Closed-walk bounds for the Γ-matrix Kitaev model on the bond-decorated PtS net, K = (2, 1)

Spins 3/2, each with five anticommuting Hermitian matrices Γ that square to 1, sit on the infinite PtS net with an extra site on every bond. Its 3D cell has twelve sites (A1, A2, B1, B2, C1 to C8), and C3(0,1,0) is C3 shifted by (0,1,0) cells. Each cell's 16 bonds form two symmetry classes:
class 1, K₁ = 2: A1–C1, A1–C2, A1–C3(0,1,0), A1–C7, A2–C4, A2–C5, A2–C6, A2–C8 (making four-arm stars)
class 2, K₂ = 1: B1–C1, B1–C3, B1–C4, B1–C5(−1,0,0), B2–C2(0,0,−1), B2–C6(−1,0,0), B2–C7(0,−1,−1), B2–C8 (making four-arm stars)
A site uses a different Γ for each of its bonds in H = Σ K ΓᵢΓⱼ. Bound the ground-state energy per site, e, without assuming a flux sector.

Bounds are rounded outwards (lower ones down, upper ones up), and any percentage after “over” down. Gaps come from the printed bounds.

Kitaev's mapping turns H into free Majorana fermions with conserved bond signs uᵢⱼ = −uⱼᵢ = ±1. For the best signs, e = −⟨|ε|⟩/2, averaged over the eigenvalues ε of Mᵢⱼ = iKuᵢⱼ. Row sums show |ε| ≤ 8. The moments μₙ = ⟨εⁿ⟩ count closed walks, and odd loops cancel against their reverses. Let w₁ be the mean product of iu around these loops, from −1 (π flux) to 1:
w₁: A2–C5–B1(1,0,0)–C4(1,0,0)–A2(1,0,0)–C8(1,0,0)–B2(1,0,0)–C6, two octagons a cell
With ΣK² = 16 at A1, 4 at B1 and 5 at C1,
  μ₂ = 20/3
  μ₄ = 304/3
  μ₆ = 5120/3
  μ₈ = 88192/3 + (128/3)w₁
  μ₁₀ = 1529600/3 + (6400/3)w₁
  μ₁₂ = 26632192/3 + 71680w₁

Per cell, M maps the amplitudes of eight C sites onto only four A and B sites, so 1/3 of the modes are zero in every sector. Leaving those out makes μ₀ = 2/3. Cauchy–Schwarz gives e ≥ −√(μ₀μ₂)/2 ≥ −1.0541. An even polynomial that touches t = |ε| from above at 2 and 4 uses more:
  2816 + 1200t² − 48t⁴ + t⁶ − 3456t = (t − 2)²(t − 4)²(44 + 12t + t²) ≥ 0.
Averaging gives 3456⟨|ε|⟩ ≤ 6720 for any flux. So e ≥ −35/36 > −0.9723.

For a trial sector, take u = 1 along each bond as listed, but −1 on A2–C5 and B1–C1, repeated in every cell. Then w₁ = −1, and this sector has μ₄ = 304/3 and μ₆ = 5120/3. Hölder's inequality gives e ≤ −√(μ₂³/μ₄)/2 ≤ −0.8549, and polynomials under |ε| of degree 8, 12, 16, 20 and 32 give −0.9580, −0.9647, −0.9678, −0.9680 and −0.9680. An uncertified band sum is −0.9681.

Any even polynomial above |ε| on [0, 8] bounds e from below once every loop is given its worst flux. A linear program picks one of each degree, and Sturm's theorem checks it. An entry keeps the bound of an earlier polynomial, of the same or a lower degree, where that is higher. The last two columns describe the uncertified optimum, and unlike the others use that two loops' signs can fix a third's.
degree | loop types | e ≥ | relative gap to −0.9680 | touches at t | w₁
2 | 0 | −1.0541 | 8.9% | 3.2 | –
4 | 0 | −1.0313 | 6.5% | 3.0, 8.0 | –
6 | 0 | −0.9698 | 0.19% | 1.7, 4.1 | –
8 | 1 | −0.9696 | 0.17% | 1.7, 4.1, 8.0 | −1
10 | 1 | −0.9687 | 0.072% | 1.6, 3.2, 4.2 | −1
12 | 1 | −0.9686 | 0.062% | 1.6, 3.0, 4.2, 8.0 | −1
14 | 1 | −0.9681 | 0.010% | 1.4, 1.9, 4.0, 4.2 | −1
16 | 7 | −0.9681 | 0.010% | 1.4, 1.9, 4.0, 4.2 | −1
18 | 7 | −0.9681 | 0.010% | 1.4, 1.9, 4.0, 4.2 | −1
20 | 13 | −0.9681 | 0.010% | 1.4, 1.9, 3.0, 4.0, 4.2 | −1

The best lower bound is the table's entry for degree 14, from a separate polynomial that isn't printed. So −0.9681 ≤ e ≤ −0.9680. At degree 20, and using that two loops' signs can fix a third's, w₁ ≥ −0.81 would force e ≥ −0.9679, so over 90% of those octagons have π flux.